Three strictly correlated electrons in a row of two model atoms

On a continuous line, the density ρ is a sum of normalized peaks, with weights 1.9 for exp(−|x|) and 1.1 for exp(−|x − 3|). Pairs at distance d repel with w = 1/d. V is the least mean repulsion of any plan, a joint distribution of the three positions with density ρ.

Bounds on the repulsion are rounded outwards (lower ones down, upper ones up), but the terms of a sum to the nearest. Gaps come from the printed numbers.

Let N(x) be the mean number to the left of x. For falling, convex w, Seidl's plan is optimal (Colombo, De Pascale and Di Marino): draw t uniformly from (0, 1), and put the electrons where N(x) = t, t + 1 and t + 2. It keeps the count in every interval as steady as whole numbers allow. Here the electrons' territories meet at x = 0.02 and 2.08.

To bound its energy, cut t into K equal slices. Since w is convex, a pair's mean repulsion in a slice is at least w at its mean distance (Jensen), and at most the chord of w there, drawn across all distances that the positions' ranges allow (w at the least, if they are unbounded). For K = 5, with the chords from unrounded positions:
t | ranges of the positions | mean positions | repulsion ≥ | ≤
0 to 0.2 | −∞ to −1.59, 0.02 to 0.26, 2.08 to 2.60 | −2.587, 0.136, 2.353 | 0.3672 + 0.2024 + 0.4511 ≥ 1.020 | 1.359
0.2 to 0.4 | −1.59 to −0.89, 0.26 to 0.55, 2.60 to 3.00 | −1.20, 0.40, 2.81 | 0.6250 + 0.2494 + 0.4149 ≥ 1.289 | 1.365
0.4 to 0.6 | −0.89 to −0.49, 0.55 to 0.94, 3.00 to 3.40 | −0.677, 0.737, 3.185 | 0.7072 + 0.2589 + 0.4085 ≥ 1.374 | 1.448
0.6 to 0.8 | −0.49 to −0.20, 0.94 to 1.47, 3.40 to 4.09 | −0.337, 1.193, 3.708 | 0.6536 + 0.2472 + 0.3976 ≥ 1.298 | 1.375
0.8 to 1 | −0.20 to 0.02, 1.47 to 2.08, 4.09 to ∞ | −0.085, 1.773, 5.094 | 0.5382 + 0.1931 + 0.3011 ≥ 1.032 | 1.309

Averaging over the slices, with the last upper bound standing for V in gap/V:
K | V ≥ | V ≤ | gap/V | time
1 | 1.16 | no bound | – | <0.01 s
2 | 1.17 | 2.24 | 88% | <0.01 s
5 | 1.2026 | 1.3712 | 14% | 0.02 s
20 | 1.2143 | 1.2301 | 1.3% | 0.05 s
100 | 1.21577 | 1.21715 | 0.11% | 0.2 s
500 | 1.215912 | 1.216064 | 0.012% | 1 s

The dual certificate is the Kantorovich potential u, whose slope at x is the leftward force from the other electrons when one is at x. With u(−∞) = 0, uncertified and from unrounded positions:
x | ρ | N(x) | the others | u′ | u
−4 | 0.018 | 0.018 | 0.0, 2.1 | 0.09 | 0.41
−3 | 0.049 | 0.049 | 0.1, 2.2 | 0.14 | 0.52
−2 | 0.13 | 0.132 | 0.2, 2.4 | 0.26 | 0.72
−1 | 0.36 | 0.360 | 0.5, 2.9 | 0.52 | 1.10
0 | 0.98 | 0.977 | 2.0, 6.3 | 0.27 | 1.60
1 | 0.42 | 1.625 | −0.4, 3.5 | −0.31 | 1.39
2 | 0.33 | 1.974 | 0.0, 6.1 | −0.19 | 1.17
3 | 0.60 | 2.403 | −0.9, 0.6 | −0.23 | 0.93
4 | 0.22 | 2.780 | −0.2, 1.4 | −0.21 | 0.70
5 | 0.081 | 2.919 | −0.1, 1.8 | −0.14 | 0.53
6 | 0.030 | 2.970 | 0.0, 2.0 | −0.09 | 0.42
7 | 0.011 | 2.989 | 0.0, 2.0 | −0.06 | 0.35

Moving the peaks, with their shapes fixed (K = 200):
centres | V ≥ | V ≤
0, 1.5 | 1.66383 | 1.66444
0, 2.25 | 1.40929 | 1.40986
0, 4.5 | 0.97425 | 0.97471
0, 6 | 0.84412 | 0.84455